Proving the ground-state spin of two spin-3/2 ions bridged by a radical ligand as the crystal field varies

The cluster has seven orbitals and seven electrons, with model parameters in eV:
- ions A and B: orbitals d₁, d₂ and d₃ at ε = −10.3; U = 5, J = 0.8
- ligand L: orbital π at ε = −0.5; U = 3
Each atom has Σ εᵢnᵢ + U Σ nᵢ↑nᵢ↓, plus Kanamori's (U − 5J/2)nᵢnⱼ − 2J Sᵢ·Sⱼ + J(c†ᵢ↑c†ᵢ↓cⱼ↓cⱼ↑ + h.c.) for each pair of its orbitals. The hopping −t Σσ (c†ᵢσ cⱼσ + h.c.) has t = 0.5 for A(d₁)–L(π) and B(d₁)–L(π); t = 0.3 for A(d₁)–B(d₁).

Let H(λ) be this Hamiltonian with λ eV added to the levels of A(d₁) and B(d₁). E(S) is the finite model's lowest energy with seven electrons and total spin S. Which spin is lowest at each point of 2 ≤ λ ≤ 4?

Lower bounds are rounded down (after a tiny safety margin that can shift even round values), intervals where the spin is proved are rounded inwards, and those that contain a crossing outwards. Percentages come from the printed intervals.

Values on a grid prove nothing in between, but each E is a minimum of functions linear in λ, and so is concave. It therefore lies above the chord through any two lower bounds, between their points, and below the straight line ⟨H(λ)⟩ of any one trial state, whose slope is that state's occupation of the raised orbitals. The lower bounds below come from verified Cholesky factorizations (the numbers of multiplets are 784 for S = 1/2, 392 for S = 3/2 and 48 for S = 5/2; 2.1 s in all), and the lines from the lowest state at each point, rounded upwards.

λ | E(1/2) ≥ | line above E(1/2) | E(3/2) ≥ | line above E(3/2) | E(5/2) ≥ | line above E(5/2) | other spins ≥
2 | −42.9064 | −46.9293 + 2.0115λ | −42.9317 | −46.9646 + 2.0166λ | −42.9529 | −46.9977 + 2.0225λ | −42.7001
3 | −40.9203 | −44.1947 + 1.0916λ | −40.9242 | −46.921 + 1.999λ | −40.9411 | −46.9466 + 2.0019λ | −40.7001
3.1 | −40.8115 | −44.1707 + 1.0837λ | −40.7976 | −44.1232 + 1.0728λ | −40.7410 | −46.9409 + 2.0001λ | −40.5001
3.15 | −40.7574 | −44.1591 + 1.08λ | −40.7476 | −41.2717 + 0.1665λ | −40.6410 | −46.938 + 1.9991λ | −40.4001
3.162 | −40.7445 | −44.1564 + 1.0791λ | −40.7457 | −41.2675 + 0.1651λ | −40.6171 | −46.9373 + 1.9989λ | −40.3761
3.2 | −40.7134 | −41.1755 + 0.1445λ | −40.7395 | −41.2541 + 0.1609λ | −40.5411 | −46.935 + 1.9982λ | −40.3001
3.5 | −40.6740 | −41.0917 + 0.1194λ | −40.6957 | −41.1584 + 0.1323λ | −40.2008 | −43.9024 + 1.0577λ | −39.7001
4 | −40.6223 | −40.9803 + 0.0896λ | −40.6387 | −41.0316 + 0.0983λ | −39.6761 | −43.8463 + 1.0426λ | −38.7001

The lines above E(5/2) from λ = 2 and 3 meet at λ ≈ 2.4806, at a height of −41.9807. The nearest rival chord, under E(3/2), is at −41.9669 there and clears both ends too, so S = 5/2 on that whole interval. Between λ = 3 and 3.1, the chord under E(1/2) minus the line −46.9466 + 2.0019λ above E(5/2) goes from 0.0206 to −0.07079, which gives S = 5/2 from 3 up to 3.0225. Between λ = 3.1 and 3, the chord under E(3/2) minus the line −44.1707 + 1.0837λ above E(1/2) goes from 0.01363 to −0.0046, which gives S = 1/2 from 3.1 down to 3.026. The points were chosen one at a time, each near the middle of a long stretch that was still open. Using every interval's chords and the lines from its two ends, they decide this much:

point added | proved | share of the range left open
2 and 4 | S = 5/2 on (2, 2.02); S = 3/2 on (3.99, 4) | 99%
3 | S = 5/2 on (2, 3); S = 3/2 on (3.92, 4) | 46%
3.5 | S = 5/2 on (2, 3.01); S = 3/2 on (3.45, 4) | 22%
3.2 | S = 5/2 on (2, 3.01); S = 3/2 on (3.18, 4) | 8.5%
3.1 | S = 5/2 on (2, 3.022); S = 1/2 on (3.025, 3.127); S = 3/2 on (3.169, 4) | 2.3%
3.15 | S = 5/2 on (2, 3.0225); S = 1/2 on (3.0247, 3.1603); S = 3/2 on (3.1641, 4) | 0.30%
3.162 | S = 5/2 on (2, 3.0225); S = 1/2 on (3.0247, 3.1604); S = 3/2 on (3.161, 4) | 0.14%

The sextet and the doublet cross somewhere in 3.0225 ≤ λ ≤ 3.0247. At λ = 3 their lines' slopes are 2.0019 and 1.0916, so raising λ favours the doublet. The doublet and the quartet cross somewhere in 3.1604 ≤ λ ≤ 3.1610. At λ = 3.162 their lines' slopes are 1.0791 and 0.1651, so raising λ favours the quartet.